The total spin of the ground state of a Heisenberg magnet on a graph of seven sites and seven bonds

Site i has spin sᵢ and spin vector Sᵢ (ħ = 1). How large can the total spin of a ground state be, and how much does a larger spin cost?
  (a) H = S₁·S₂ + S₁·S₃ + S₂·S₄ + S₃·S₄ + S₄·S₅ + S₅·S₆ + S₆·S₇, with all spins 1/2
  (b) H = 3S₁·S₂ + 3S₁·S₃ + S₂·S₄ + S₃·S₄ + 2S₄·S₅ + 3S₅·S₆ + 3S₆·S₇, with all spins 1/2

Bounds are rounded outwards (lower ones down, upper ones up). Percentages come from the rounded numbers as printed.

(a) First take a + b + c − d, where a = (1,2)(3,4)(5,6), b = (1,3)(2,4)(5,6), c = (1,2)(4,5)(6,7), d = (1,3)(2,4)(6,7) are products of singlets (↑↓ − ↓↑)/√2, with the free spin up. Between two of them, Sᵢ·Sⱼ is −3/4 or 3/4 times the overlap if their bonds link i to j in an odd or even number of steps, and otherwise 0. So
  ⟨a|H|a⟩ = (3/4)(−1 − 1 − 1) = −9/4
  ⟨a|b⟩ = 1/2, ⟨a|H|b⟩ = (3/8)(−1 − 1 − 1 − 1 − 1) = −15/8
  ⟨a|c⟩ = 1/4, ⟨a|H|c⟩ = (3/16)(−1 − 1 − 1 − 1 − 1) = −15/16
  ⟨a|d⟩ = −1/4, ⟨a|H|d⟩ = (−3/16)(−1 − 1 − 1 − 1 − 1 − 1) = 9/8
  ⟨b|H|b⟩ = (3/4)(−1 − 1 − 1) = −9/4
  ⟨b|c⟩ = 1/8, ⟨b|H|c⟩ = (3/32)(−1 − 1 − 1 − 1 − 1 − 1 − 1) = −21/32
  ⟨b|d⟩ = −1/2, ⟨b|H|d⟩ = (−3/8)(−1 − 1 − 1 − 1) = 3/2
  ⟨c|H|c⟩ = (3/4)(−1 − 1 − 1) = −9/4
  ⟨c|d⟩ = −1/4, ⟨c|H|d⟩ = (−3/16)(−1 − 1 − 1 − 1 − 1 − 1) = 9/8
  ⟨d|H|d⟩ = (3/4)(−1 − 1 − 1) = −9/4
and ⟨H⟩ = [−9/4 + 2·(−15/8) + 2·(−15/16) − 2·(9/8) − 9/4 + 2·(−21/32) − 2·(3/2) − 9/4 − 2·(9/8) − 9/4]/[1 + 2·(1/2) + 2·(1/4) − 2·(−1/4) + 1 + 2·(1/8) − 2·(−1/2) + 1 − 2·(−1/4) + 1] = −375/124 ≤ −3.0241.

If the spins of two groups of sites add up to p ≥ q, the scalar product of their spin vectors is at least −q(p + 1). Two groups of sites whose spins add up to p and q have, at total spin S, a scalar product of at least [S(S+1) − p(p+1) − q(q+1)]/2. When a block's field μ equals one of its allowed values of S, S(S+1)/2 − μS is least there. A multiplet of spin 3/2 or more has a member with Σᵢ Sᵢᶻ ≥ 3/2. On it, write H as the sum of the left sides in
  (9/37)[S₁·S₂ − (S₁ + S₂)ᶻ] ≥ (9/37)[(2 − 2·(3/4))/2 − 1] = −27/148
  (9/37)[S₁·S₃ − (S₁ + S₃)ᶻ] ≥ −27/148
  (15/37)[S₄·S₅ − (S₄ + S₅)ᶻ] ≥ (15/37)[(2 − 2·(3/4))/2 − 1] = −45/148
  (15/37)[S₆·S₇ − (S₆ + S₇)ᶻ] ≥ −45/148
  (4/37)[S₁·(S₂ + S₃) − (3/2)(S₁ + S₂ + S₃)ᶻ] ≥ (4/37)[(15/4 − 3/4 − 2)/2 − 9/4] = −7/37
  (6/37)[S₄·(S₂ + S₃) − (3/2)(S₂ + S₃ + S₄)ᶻ] ≥ (6/37)[(15/4 − 3/4 − 2)/2 − 9/4] = −21/74
  (7/37)S₄·(S₂ + S₃ + S₅) ≥ −(7/37)·(1/2)·(5/2) = −35/148
  (15/37)S₅·(S₄ + S₆) ≥ −(15/37)·(1/2)·2 = −15/37
  (22/37)[S₆·(S₅ + S₇) − (3/2)(S₅ + S₆ + S₇)ᶻ] ≥ (22/37)[(15/4 − 3/4 − 2)/2 − 9/4] = −77/74
  (24/37)[(S₁ + S₄)·(S₂ + S₃) − (S₁ + S₂ + S₃ + S₄)ᶻ] ≥ (24/37)[(2 − 2·2)/2 − 1] = −48/37
  (48/37)Σᵢ Sᵢᶻ ≥ 72/37
The shared terms add up: 9/37 + 4/37 + 24/37 = 1 for S₁·S₂, S₁·S₃; −9/37 − 9/37 − (4/37)·(3/2) − 24/37 + 48/37 = 0 for S₁ᶻ; −9/37 − (4/37)·(3/2) − (6/37)·(3/2) − 24/37 + 48/37 = 0 for S₂ᶻ, S₃ᶻ; 15/37 + 7/37 + 15/37 = 1 for S₄·S₅; −15/37 − (6/37)·(3/2) − 24/37 + 48/37 = 0 for S₄ᶻ; −15/37 − (22/37)·(3/2) + 48/37 = 0 for S₅ᶻ, S₆ᶻ, S₇ᶻ; 15/37 + 22/37 = 1 for S₆·S₇, S₅·S₆; 6/37 + 7/37 + 24/37 = 1 for S₂·S₄, S₃·S₄. So its energy is at least −367/148 ≥ −2.4798.

Every ground state therefore has spin 1/2, and reaching spin 3/2 costs at least −367/148 + 375/124 = 1249/2294 ≥ 0.5444. Numerically (uncertified) the two energies are −3.145 and −2.063, so that is 50% of the true cost.

(b) First take 2a + 3b + 3c + 2d, where a = (1,2)(3,4)(5,6), b = (1,3)(4,5)(6,7), c = (1,2)(4,5)(6,7), d = (1,3)(2,4)(5,6). So
  ⟨a|H|a⟩ = (3/4)(−3 − 1 − 3) = −21/4
  ⟨a|b⟩ = 1/8, ⟨a|H|b⟩ = (3/32)(−3 − 3 − 1 − 1 − 2 − 3 − 3) = −3/2
  ⟨a|c⟩ = 1/4, ⟨a|H|c⟩ = (3/16)(−3 − 1 − 2 − 3 − 3) = −9/4
  ⟨a|d⟩ = 1/2, ⟨a|H|d⟩ = (3/8)(−3 − 3 − 1 − 1 − 3) = −33/8
  ⟨b|H|b⟩ = (3/4)(−3 − 2 − 3) = −6
  ⟨b|c⟩ = 1/2, ⟨b|H|c⟩ = (3/8)(−3 − 3 − 2 − 3) = −33/8
  ⟨b|d⟩ = 1/4, ⟨b|H|d⟩ = (3/16)(−3 − 1 − 2 − 3 − 3) = −9/4
  ⟨c|H|c⟩ = (3/4)(−3 − 2 − 3) = −6
  ⟨c|d⟩ = 1/8, ⟨c|H|d⟩ = (3/32)(−3 − 3 − 1 − 1 − 2 − 3 − 3) = −3/2
  ⟨d|H|d⟩ = (3/4)(−3 − 1 − 3) = −21/4
and ⟨H⟩ = [4·(−21/4) + 12·(−3/2) + 12·(−9/4) + 8·(−33/8) + 9·(−6) + 18·(−33/8) + 12·(−9/4) + 9·(−6) + 12·(−3/2) + 4·(−21/4)]/[4 + 12·(1/8) + 12·(1/4) + 8·(1/2) + 9 + 18·(1/2) + 12·(1/4) + 9 + 12·(1/8) + 4] = −463/64 ≤ −7.2343.

A multiplet of spin 3/2 or more has a member with Σᵢ Sᵢᶻ ≥ 3/2. On it, write H as the sum of the left sides in
  S₄·S₅ − (S₄ + S₅)ᶻ ≥ (2 − 2·(3/4))/2 − 1 = −3/4
  S₆·S₇ − (S₆ + S₇)ᶻ ≥ −3/4
  (4/3)S₁·(S₂ + S₃) ≥ −(4/3)·(1/2)·2 = −4/3
  (2/3)[S₁·(S₂ + S₃) − (3/2)(S₁ + S₂ + S₃)ᶻ] ≥ (2/3)[(15/4 − 3/4 − 2)/2 − 9/4] = −7/6
  S₅·(S₄ + S₆) ≥ −(1/2)·2 = −1
  (4/3)S₆·(S₅ + S₇) ≥ −4/3
  (2/3)[S₆·(S₅ + S₇) − (3/2)(S₅ + S₆ + S₇)ᶻ] ≥ −7/6
  (S₁ + S₄)·(S₂ + S₃) − (S₁ + S₂ + S₃ + S₄)ᶻ ≥ (2 − 2·2)/2 − 1 = −2
  2Σᵢ Sᵢᶻ ≥ 3
Here 1 + 1 = 2 for S₄·S₅; −1 − 1 + 2 = 0 for S₄ᶻ; −1 − (2/3)·(3/2) + 2 = 0 for S₅ᶻ, S₆ᶻ, S₇ᶻ; 1 + 4/3 + 2/3 = 3 for S₆·S₇, S₅·S₆; 4/3 + 2/3 + 1 = 3 for S₁·S₂, S₁·S₃; −(2/3)·(3/2) − 1 + 2 = 0 for S₁ᶻ, S₂ᶻ, S₃ᶻ. So its energy is at least −13/2 = −6.5.

Every ground state therefore has spin 1/2, and reaching spin 3/2 costs at least −13/2 + 463/64 = 47/64 ≥ 0.7343. Numerically the two energies are −7.484 and −5.552, so that is 38% of the true cost.